Do the charges −1, −1 and 0.95 bind at masses 1, 0.9 and ∞?

In the 3D continuum (ħ = 1), three particles with masses 1, 0.9 and ∞ and charges −1, −1 and 0.95 have
H = p₁²/2 + 5p₂²/9 + 1/r₁₂ − 0.95/r₁₃ − 0.95/r₂₃.
E is the bottom of the spectrum, with particle 3 fixed.

Final and intermediate bounds are rounded outwards (lower ones down, upper ones up), with their coefficients rounded in the safe direction. Percentages come from the printed numbers.

1. The threshold. The atom 13 has reduced mass 1 and energy −0.45125 and the atom 23 has reduced mass 0.9 and energy −0.406125, so binding means E < −0.45125. Far away, particle 2 feels 1/(20r), so any binding has to come from short distances.

2. One exponential. Any state's mean energy bounds E from above. Put r₁₂ = x + y, r₁₃ = x + z, r₂₃ = y + z, with volume r₁₂r₁₃r₂₃ dx dy dz. For the weight exp(−αx − βy − γz), let Π = αβγ. In units of 1/Π³, the overlap (the integral of 1) is 2(α + β + γ)(αβ + αγ + βγ) − 4Π, and the integral of 1/r₁₂ is 2α²β² + (α + β + γ)Π. By parts, ψ = e^(−F) has ⟨p²⟩ = ⟨∇²F⟩/2. Between two exponentials with exponents a, b and a′, b′ at a particle, its p² gives (a + b)(a′ + b′) − (ab′ + a′b)(1 − cos θ), with θ the angle there, and the integral of 1 − cos θ₁ is 4α²(β + γ). Take ψ = exp(−13r₁₃/2 − r₂₃/2).
ψ² has (α, β, γ) = (13, 1, 14), Π = 182 and overlap 2·28·209 − 4·182 = 10976. 1/r₁₂ gives 2·13² + 5096 = 5434, 1/r₁₃ gives 2·182² + 5096 = 71344 and 1/r₂₃ gives 2·14² + 5096 = 5488.
Then p₁² gives (13/2)·71344 = 463736 and p₂² gives (1/2)·5488 = 2744. The kinetic energy is (1/2)·463736 + (5/9)·2744 = 2100532/9 and the net attraction is −5434 + 0.95·71344 + 0.95·5488 = 67556.4.
Multiplying the exponents by λ gives ⟨H⟩ ≤ 21.2639λ² − 6.15491λ. At λ ≈ 0.1447, E ≤ −6.15491²/(4·21.2639) ≤ −0.44539. That is 1.3% above −0.45125.

3. Two exponentials. Take ψ = φ + χ/2, with φ = exp(−13r₁₃ − r₂₃) and χ = exp(r₁₂ − 4r₁₃ − 11r₂₃).
φ² has (α, β, γ) = (26, 2, 28), Π = 1456 and overlap 2·56·836 − 4·1456 = 87808. 1/r₁₂ gives 2·52² + 81536 = 86944, 1/r₁₃ gives 2·728² + 81536 = 1141504 and 1/r₂₃ gives 2·56² + 81536 = 87808.
Then p₁² gives 13·1141504 = 14839552 and p₂² gives 87808. The kinetic energy is (1/2)·14839552 + (5/9)·87808 = 67217024/9 and the net attraction is −86944 + 0.95·1141504 + 0.95·87808 = 1080902.4.
φχ has (α, β, γ) = (16, 11, 29), Π = 5104 and overlap 2·56·959 − 4·5104 = 86992. 1/r₁₂ gives 2·176² + 285824 = 347776, 1/r₁₃ gives 2·464² + 285824 = 716416 and 1/r₂₃ gives 2·319² + 285824 = 489346. The three 1 − cos θ give 40960, 21780 and 90828.
Then p₁² gives 39·86992 + 13·40960 = 3925168 and p₂² gives 10·86992 + 21780 = 891700. The kinetic energy is (1/2)·3925168 + (5/9)·891700 = 22121756/9 and the net attraction is −347776 + 0.95·716416 + 0.95·489346 = 797697.9.
χ² has (α, β, γ) = (6, 20, 30), Π = 3600 and overlap 2·56·900 − 4·3600 = 86400. 1/r₁₂ gives 2·120² + 201600 = 230400, 1/r₁₃ gives 2·180² + 201600 = 266400 and 1/r₂₃ gives 2·600² + 201600 = 921600.
Then p₁² gives −230400 + 4·266400 = 835200 and p₂² gives −230400 + 11·921600 = 9907200. The kinetic energy is (1/2)·835200 + (5/9)·9907200 = 5921600 and the net attraction is −230400 + 0.95·266400 + 0.95·921600 = 898200.
Relative to φ², the other two have the weights (91/319)³ ≈ 0.02321411 and (1/4)·(91/225)³ ≈ 0.01653928. The sums are about 91256.44 for the norm, 7623557 for the kinetic energy and 1114276 for the attraction.
Multiplying the exponents by λ gives ⟨H⟩ ≤ 83.5400λ² − 12.2103λ. At λ ≈ 0.07308, E ≤ −12.2103²/(4·83.5400) ≤ −0.44616.

4. Bazley's lower bound. Without 1/r₁₂ the ground state is exp(−0.95r₁₃ − 0.855r₂₃), at −0.45125 − 0.406125 = −0.857375, and the next level is 0.30459375 higher. The bare ground state has ⟨r₁₂⟩ = 3/1.9 + 3/1.71 − (3·0.95² + 7·0.95·0.855 + 3·0.855²)/(2·1.805³) ≤ 2.434, so by Cauchy–Schwarz 1/r₁₂ is at least 1/2.434 times its projector. That lifts this one state and leaves the next level where it is.
E ≥ −0.857375 + min(1/2.434, 0.30459375) ≥ −0.55279.

Result: −0.55279 ≤ E ≤ −0.45125, the threshold itself. The trial states reach only −0.44616, so they fail to prove binding. Their failure doesn't prove its absence.

Second case. Three particles with masses 1, 0.9 and ∞ and charges −1, −0.95 and 0.95 have
H = p₁²/2 + 5p₂²/9 + 0.95/r₁₂ − 0.95/r₁₃ − 0.9025/r₂₃.

1. The threshold. The atom 13 has reduced mass 1 and energy −0.45125 and the atom 23 has reduced mass 0.9 and energy −0.3665278125, so binding means E < −0.45125. Far away, particle 2 feels 0.0475/r, so any binding has to come from short distances.

2. One exponential. Take ψ = exp(−13r₁₃/2 − r₂₃/2).
ψ² has (α, β, γ) = (13, 1, 14), Π = 182 and overlap 2·28·209 − 4·182 = 10976. 1/r₁₂ gives 2·13² + 5096 = 5434, 1/r₁₃ gives 2·182² + 5096 = 71344 and 1/r₂₃ gives 2·14² + 5096 = 5488.
Then p₁² gives (13/2)·71344 = 463736 and p₂² gives (1/2)·5488 = 2744. The kinetic energy is (1/2)·463736 + (5/9)·2744 = 2100532/9 and the net attraction is −0.95·5434 + 0.95·71344 + 0.9025·5488 = 67567.42.
Multiplying the exponents by λ gives ⟨H⟩ ≤ 21.2639λ² − 6.15592λ. At λ ≈ 0.1448, E ≤ −6.15592²/(4·21.2639) ≤ −0.44553. That is 1.3% above −0.45125.

3. Two exponentials. Take ψ = φ + χ/2, with φ = exp(−14r₁₃ − r₂₃) and χ = exp(r₁₂ − 5r₁₃ − 11r₂₃).
φ² has (α, β, γ) = (28, 2, 30), Π = 1680 and overlap 2·60·956 − 4·1680 = 108000. 1/r₁₂ gives 2·56² + 100800 = 107072, 1/r₁₃ gives 2·840² + 100800 = 1512000 and 1/r₂₃ gives 2·60² + 100800 = 108000.
Then p₁² gives 14·1512000 = 21168000 and p₂² gives 108000. The kinetic energy is (1/2)·21168000 + (5/9)·108000 = 10644000 and the net attraction is −0.95·107072 + 0.95·1512000 + 0.9025·108000 = 1432151.6.
φχ has (α, β, γ) = (18, 11, 31), Π = 6138 and overlap 2·60·1097 − 4·6138 = 107088. 1/r₁₂ gives 2·198² + 368280 = 446688, 1/r₁₃ gives 2·558² + 368280 = 991008 and 1/r₂₃ gives 2·341² + 368280 = 600842. The three 1 − cos θ give 54432, 23716 and 111476.
Then p₁² gives 56·107088 + 14·54432 = 6758976 and p₂² gives 10·107088 + 23716 = 1094596. The kinetic energy is (1/2)·6758976 + (5/9)·1094596 = 35888372/9 and the net attraction is −0.95·446688 + 0.95·991008 + 0.9025·600842 = 1059363.905.
χ² has (α, β, γ) = (8, 20, 32), Π = 5120 and overlap 2·60·1056 − 4·5120 = 106240. 1/r₁₂ gives 2·160² + 307200 = 358400, 1/r₁₃ gives 2·256² + 307200 = 438272 and 1/r₂₃ gives 2·640² + 307200 = 1126400.
Then p₁² gives −358400 + 5·438272 = 1832960 and p₂² gives −358400 + 11·1126400 = 12032000. The kinetic energy is (1/2)·1832960 + (5/9)·12032000 = 68408320/9 and the net attraction is −0.95·358400 + 0.95·438272 + 0.9025·1126400 = 1092454.4.
Relative to φ², the other two have the weights (280/1023)³ ≈ 0.02050441 and (1/4)·(21/64)³ ≈ 0.008831978. The sums are about 111134.1 for the norm, 10792890 for the kinetic energy and 1463522 for the attraction.
Multiplying the exponents by λ gives ⟨H⟩ ≤ 97.1160λ² − 13.1689λ. At λ ≈ 0.06780, E ≤ −13.1689²/(4·97.1160) ≤ −0.44642.

4. Bazley's lower bound. Without 0.95/r₁₂ the ground state is exp(−0.95r₁₃ − 0.81225r₂₃), at −0.45125 − 0.3665278125 = −0.8177778125, and the next level is 0.274895859375 higher. The bare ground state has ⟨r₁₂⟩ = 3/1.9 + 3/1.6245 − (3·0.95² + 7·0.95·0.81225 + 3·0.81225²)/(2·1.76225³) ≤ 2.504, so by Cauchy–Schwarz 0.95/r₁₂ is at least 0.95/2.504 times its projector.
E ≥ −0.8177778125 + min(0.95/2.504, 0.274895859375) ≥ −0.54289.

Result: −0.54289 ≤ E ≤ −0.45125, the threshold itself. The trial states reach only −0.44642, so they fail to prove binding. Their failure doesn't prove its absence.